Young-diagram inequalities for the SU(5) chain with pendant triangles

For each n ∈ ℤ, the sites aₙ, bₙ and cₙ have five states (colours), P swaps two sites, and

H = Σₙ [P(aₙ, aₙ₊₁) + P(aₙ, bₙ) + P(aₙ, cₙ) + P(bₙ, cₙ)].

Bound the ground-state energy per cell, e, in exact rationals.

Bounds and percentage ranges are rounded outwards (lower ends down, upper ends up), but values after ≈ are rounded to the nearest. The gap and percentages come from the printed bounds.

Averaged over n, let x = ⟨P(aₙ, aₙ₊₁)⟩, y = ⟨P(aₙ, bₙ) + P(aₙ, cₙ)⟩/2 and z = ⟨P(bₙ, cₙ)⟩, so that e = x + 2y + z. A block here is two groups of sites, with one coupling inside each and one between them. The sum P(A) of all swaps in a group equals Σ(column − row) over the boxes of its Young diagram, which has at most five rows and is written by row lengths. The swaps across are P(A; B) = P(A ∪ B) − P(A) − P(B), and α⊗β → γ gives the diagrams of A, B and A ∪ B. A block's lowest level, averaged over its images under the lattice's symmetries, is a linear inequality on the means, and a linear program combines these.

Single bonds give x ≥ −1, y ≥ −1 and z ≥ −1, so e ≥ −1 − 2 − 1 = −4. Such blocks of three, four, five or six gain nothing in x, y and z alone.

Bring in the uncoupled p = ⟨P(aₙ, bₙ₊₁) + P(aₙ, cₙ₊₁) + P(bₙ, aₙ₊₁) + P(cₙ, aₙ₊₁)⟩/4, which must cancel in the end:
- 3P(b₁, c₁, a₂; a₁) − P(b₁, c₁, a₂) is least for [111]⊗[1] → [1111], at 3(−6 + 3) − (−3) = −6, tied with [21]⊗[1] → [211] and [3]⊗[1] → [31], so 3x + 6y − z − 2p ≥ −6.
- P(b₁, c₁, b₂, c₂; a₁, a₂) − P(a₁, a₂) is least for [1111]⊗[2] → [21111], at (−9 + 6 − 1) − 1 = −5, tied with [211]⊗[11] → [21111], [211]⊗[2] → [2211] and [22]⊗[2] → [222], so −x + 4y + 4p ≥ −5.
- P(a₁, b₁, b₂, c₂, a₃; a₂) is least for [2111]⊗[1] → [21111], at −9 + 5 = −4, so 2x + 2y + p ≥ −4.
Then e = (7/31)(3x + 6y − z − 2p) + (2/31)(−x + 4y + 4p) + (6/31)(2x + 2y + p) + (38/31)z ≥ −42/31 − 10/31 − 24/31 − 38/31 = −114/31 ≈ −3.6774. An optimal point is x = −25/31, y = −29/31, z = −1, p = −16/31.

All two-group blocks of up to six among seven consecutive sites (ordered a₁, b₁, c₁, a₂, …), with 10 unknowns, give e ≥ −95/26 ≈ −3.6538 from 6 inequalities, a separate certificate that is not printed. The uncoupled p was picked with hindsight, by trying subsets of the means in this program's certificate.

From above, take products of antisymmetrized blocks. A swap is −1 inside one, and between blocks its mean is the chance of equal colours. Periods of 1, 2, 3 and 4 cells were searched.
- Single sites, repeated every two cells: give colour 1 to a₁, b₂, colour 2 to b₁, a₂ and colour 3 to c₁, c₂. Then x = 0, y = 0 and z = 0, so e ≤ 0.
- Pairs, repeated every four cells: antisymmetrize a₁a₂ in colours {1, 2}, b₁c₁ in colours {3, 4}, b₂c₂ in colours {3, 4}, a₃a₄ in colours {3, 4}, b₃c₃ in colours {1, 2} and b₄c₄ in colours {1, 2}. Then x = (−2×1 + 2×0)/4 = −1/2, y = 0 and z = −1, so e ≤ −3/2 = −1.5.
- Up to five sites, repeated every two cells: antisymmetrize a₁b₁c₁ in colours {1, 2, 3} and a₂b₂c₂ in colours {1, 4, 5}. Then x = 1/9, y = −1 and z = −1, so e ≤ −26/9 ≈ −2.8889.

Numerically, weighted clusters of 7 sites certify e ≥ −3.523 (0.1 s for the best cluster tried), and a matrix-product state of bond dimension 32 certifies e ≤ −3.240 (17 s). The gap between the rational bounds −95/26 (from all two-group blocks) and −26/9 is 0.765, about 19% of the best upper bound's depth below the infinite-temperature energy of 0.8. By the numerical bounds, the rational lower bound's own error is 17 to 55% of that gap.

The matrix-product state has x = −0.358, y = −0.942, z = −0.998 and p = −0.121 (uncertified).